An SU(N) antiferromagnet on a graph of eight sites and eleven bonds

Each site has one of N colours A, B, …, and Pᵢⱼ swaps two sites. Enclose the lowest eigenvalue E₀ of
  (a) H = 4P₁₂ + 3P₁₃ + 4P₂₄ + 4P₃₅ + 3P₃₆ + 3P₃₇ + 4P₄₆ + 4P₄₇ + 4P₄₈ + 3P₅₈ + P₆₇, with N = 3
  (b) H = 4P₁₂ + 4P₁₃ + 3P₂₄ + 2P₃₅ + 2P₃₆ + 2P₃₇ + 2P₄₆ + 2P₄₇ + 3P₄₈ + 3P₅₈ + 4P₆₇, with N = 3
  (c) H = 4P₁₂ + P₁₃ + P₂₄ + P₃₅ + P₃₆ + P₃₇ + P₄₆ + P₄₇ + P₄₈ + 4P₅₈ + P₆₇, with N = 4
  (d) H = P₁₂ + P₁₃ + P₂₄ + P₃₅ + P₃₆ + P₃₇ + P₄₆ + P₄₇ + P₄₈ + P₅₈ + P₆₇, with N = 3

Bounds are rounded outwards (lower ones down, upper ones up). Percentages come from the rounded numbers as printed.

(a) Each swap is ±1, so E₀ ≥ −37. A group of sites is classified by Young diagrams of at most N rows, written by their row lengths. The sum of the swaps of a new site with the group equals the content of the new box, its column minus its row (Jucys and Murphy). Too few colours forbid the lowest contents. Split H into the left sides of
  3(P₁₃ + P₃₅ + P₃₆ + P₃₇) ≥ −6: site 3's box has content at least 1 − N = −2
  4(P₂₄ + P₄₆ + P₄₇ + P₄₈) ≥ −8: site 4's box has content at least −2
  4P₁₂ + P₃₅ + 3P₅₈ + P₆₇ ≥ −9
The shared terms add up: 1 + 3 = 4 for P₃₅. So E₀ ≥ −23.

For an upper bound, take the antisymmetric states of colours AB on sites 1 and 2; ABC on sites 3, 5 and 8; ABC on sites 4, 6 and 7. A swap is −1 within a group, and between groups its mean is the chance that the two colours agree. So ⟨H⟩ = 4·(−1) + 3·(1/3) + 4·(1/3) + 4·(−1) + 3·(1/3) + 3·(1/3) + 4·(−1) + 4·(−1) + 4·(1/3) + 3·(−1) − 1 = −43/3 ≤ −14.3333.

Hence −23 ≤ E₀ ≤ −14.3333, a gap of 33% of the trial energy's depth below the spectrum's mean (at 37/3). Numerically (uncertified) E₀ ≈ −19.7275, so the upper bound has 62% of the slack.

(b) Each swap is ±1, so E₀ ≥ −31. Split H into the left sides of
  2(P₁₃ + P₃₅ + P₃₆ + P₃₇) ≥ −4: site 3's box has content at least −2
  P₂₄ + P₄₆ + P₄₈ ≥ −2: site 4's box has content at least −2
  P₂₄ + P₄₇ + P₄₈ ≥ −2: site 4's box has content at least −2
  P₂₄ + P₄₆ + P₄₇ + P₄₈ ≥ −2: site 4's box has content at least −2
  4P₁₂ + 2P₁₃ + 3P₅₈ + 4P₆₇ ≥ −13
Here 2 + 2 = 4 for P₁₃; 1 + 1 + 1 = 3 for P₂₄, P₄₈; 1 + 1 = 2 for P₄₆, P₄₇. So E₀ ≥ −23.

For an upper bound, take the antisymmetric states of colours ABC on sites 1, 2 and 3; ABC on sites 4, 6 and 7; AC on sites 5 and 8. So ⟨H⟩ = 4·(−1) + 4·(−1) + 3·(1/3) + 2·(1/3) + 2·(1/3) + 2·(1/3) + 2·(−1) + 2·(−1) + 3·(1/3) + 3·(−1) + 4·(−1) = −15.

Hence −23 ≤ E₀ ≤ −15, a gap of 32% of the trial energy's depth below the spectrum's mean (at 31/3). Numerically E₀ ≈ −19.1419, so the upper bound has 52% of the slack.

(c) Each swap is ±1, so E₀ ≥ −17. Split H into the left sides of
  P₁₃ + P₃₅ + P₃₆ + P₃₇ ≥ −3: site 3's box has content at least −3
  P₂₄ + P₄₆ + P₄₇ + P₄₈ ≥ −3: site 4's box has content at least −3
  4P₁₂ + 4P₅₈ + P₆₇ ≥ −9
So E₀ ≥ −15.

For an upper bound, take the antisymmetric states of colours AB on sites 1 and 2; ABCD on sites 3, 4, 6 and 7; BD on sites 5 and 8. So ⟨H⟩ = 4·(−1) + 1/4 + 1/4 + 1/4 − 1 − 1 − 1 − 1 + 1/4 + 4·(−1) − 1 = −12.

Hence −15 ≤ E₀ ≤ −12, a gap of 18% of the trial energy's depth below the spectrum's mean (at 17/4).

(d) Each swap is ±1, so E₀ ≥ −11. Split H into the left sides of
  P₁₃ + P₃₅ + P₃₆ + P₃₇ ≥ −2: site 3's box has content at least −2
  P₂₄ + P₄₆ + P₄₇ + P₄₈ ≥ −2: site 4's box has content at least −2
  P₁₂ + P₅₈ + P₆₇ ≥ −3
So E₀ ≥ −7.

For an upper bound, take the antisymmetric states of colours ABC on sites 1, 2 and 3; ABC on sites 4, 6 and 7; AB on sites 5 and 8. So ⟨H⟩ = −1 − 1 + 1/3 + 1/3 + 1/3 + 1/3 − 1 − 1 + 1/3 − 1 − 1 = −13/3 ≤ −4.3333.

Hence −7 ≤ E₀ ≤ −4.3333, a gap of 33% of the trial energy's depth below the spectrum's mean (at 11/3). Numerically E₀ ≈ −6.1868, so the upper bound has 70% of the slack.